The spectral gap from a supersymmetric partner

(a) On the line let W = −(3/2)e^(−x) + 2 + (3/2)e^x and H₋ = −d²/dx² + W² − W′. Its gap Δ is the slowest relaxation rate of the diffusion dX = −2W(X)dt + √2·dB. Bound Δ.
(b) As in (a), with W = −(3/2)e^(−x) + 2 + 3e^x.

Bounds are rounded outwards (lower ones down, upper ones up). Percentages come from the rounded numbers as printed.

(a) With Q = d/dx + W, H₋ = Q†Q annihilates the normalizable exp(−∫W). QQ† has the same spectrum without that zero, so Δ is the lowest level of H = QQ† = −d²/dx² + V, with V = W² + W′. Put y = e^(−x) > 0, so that y′ = −y and V = 9y²/4 − 9y/2 − 1/2 + 15/(2y) + 9/(4y²).

As H = H₋ + 2W′ and
  y(2W′ − 6) = 3y² − 6y + 3 = 3(y − 1)² ≥ 0
the Bakry–Émery bound is Δ ≥ 6.

For real w(x), integrating ‖ψ′ + wψ‖² by parts gives H = A†A + U, with A = d/dx + w and U = V + w′ − w². As A†A ≥ 0, Δ ≥ inf U, and a number lies under U if the difference can be written with no negative term.

With w = ky + b + a/y, U = (9/4 − k²)y² − (2bk + k + 9/2)y − 2ak − b² − 1/2 + (−2ab + a + 15/2)/y + (9/4 − a²)/y², and inf U is largest near a = 1.50, b = 1.54 and k = −1.50. For w = −3y/2 + 3/2 + 3/(2y),
  w′ = 3y/2 + 3/(2y) and w² = 9y²/4 − 9y/2 − 9/4 + 9/(2y) + 9/(4y²)
  U = 3y/2 + 7/4 + 9/(2y)
  y(U − 111/16) = 3y²/2 − 83y/16 + 9/2 = (3/2)(y − 83/48)² + 23/1536 ≥ 0
so Δ ≥ 111/16 > 6.937.

No orthogonality is needed for an upper bound on the partner. Take ψ = φ = y⁴ e^(−7y/3), so that ψ′/φ = 7y/3 − 4. Averaging over the normalized φ², ⟨yⁿ⁺¹⟩/⟨yⁿ⟩ = 3(n + 8)/14, so ⟨1/y²⟩ = 14/27, ⟨1/y⟩ = 2/3, ⟨y⟩ = 12/7 and ⟨y²⟩ = 162/49. Then
  kinetic = ⟨49y²/9 − 56y/3 + 16⟩ = 18 − 32 + 16 = 2
  potential = ⟨9y²/4 − 9y/2 − 1/2 + 15/(2y) + 9/(4y²)⟩ = 729/98 − 54/7 − 1/2 + 5 + 7/6 = 1585/294
and Δ ≤ 2 + 1585/294 = 2173/294 < 7.392.

So 6.937 ≤ Δ ≤ 7.392, a gap of 6.2% of Δ itself. Numerically (uncertified) Δ ≈ 7.3289. On the same scale the lower bounds 6.000 and 6.937 miss it by 18% and 5.3%, and the upper by 0.86%.

(b) Put y = e^(−x) > 0, so that y′ = −y and V = 9y²/4 − 9y/2 − 5 + 15/y + 9/y².

As H = H₋ + 2W′ and
  y(2W′ − 42/5) = 3y² − 42y/5 + 6 = 3(y − 7/5)² + 3/25 ≥ 0
the Bakry–Émery bound is Δ ≥ 42/5 = 8.4.

With w = ky + b + a/y, U = (9/4 − k²)y² − (2bk + k + 9/2)y − 2ak − b² − 5 + (−2ab + a + 15)/y + (9 − a²)/y², and inf U is largest near a = 3.00, b = 1.64 and k = −1.50. For w = −3y/2 + 5/3 + 3/y,
  w′ = 3y/2 + 3/y and w² = 9y²/4 − 5y − 56/9 + 10/y + 9/y²
  U = 2y + 11/9 + 8/y
  y(U − 83/9) = 2y² − 8y + 8 = 2(y − 2)² ≥ 0
so Δ ≥ 83/9 > 9.22.

Take ψ = φ = y^(11/2) e^(−5y/2), so that ψ′/φ = 5y/2 − 11/2. Averaging over the normalized φ², ⟨yⁿ⁺¹⟩/⟨yⁿ⟩ = (n + 11)/5, so ⟨1/y²⟩ = 5/18, ⟨1/y⟩ = 1/2, ⟨y⟩ = 11/5 and ⟨y²⟩ = 132/25. Then
  kinetic = ⟨25y²/4 − 55y/2 + 121/4⟩ = 33 − 121/2 + 121/4 = 11/4
  potential = ⟨9y²/4 − 9y/2 − 5 + 15/y + 9/y²⟩ = 297/25 − 99/10 − 5 + 15/2 + 5/2 = 349/50
and Δ ≤ 11/4 + 349/50 = 973/100 = 9.73.

So 9.22 ≤ Δ ≤ 9.73, a gap of 5.3% of Δ itself. Numerically (uncertified) Δ ≈ 9.639. On the same scale the lower bounds 8.40 and 9.22 miss it by 13% and 4.3%, and the upper by 0.94%.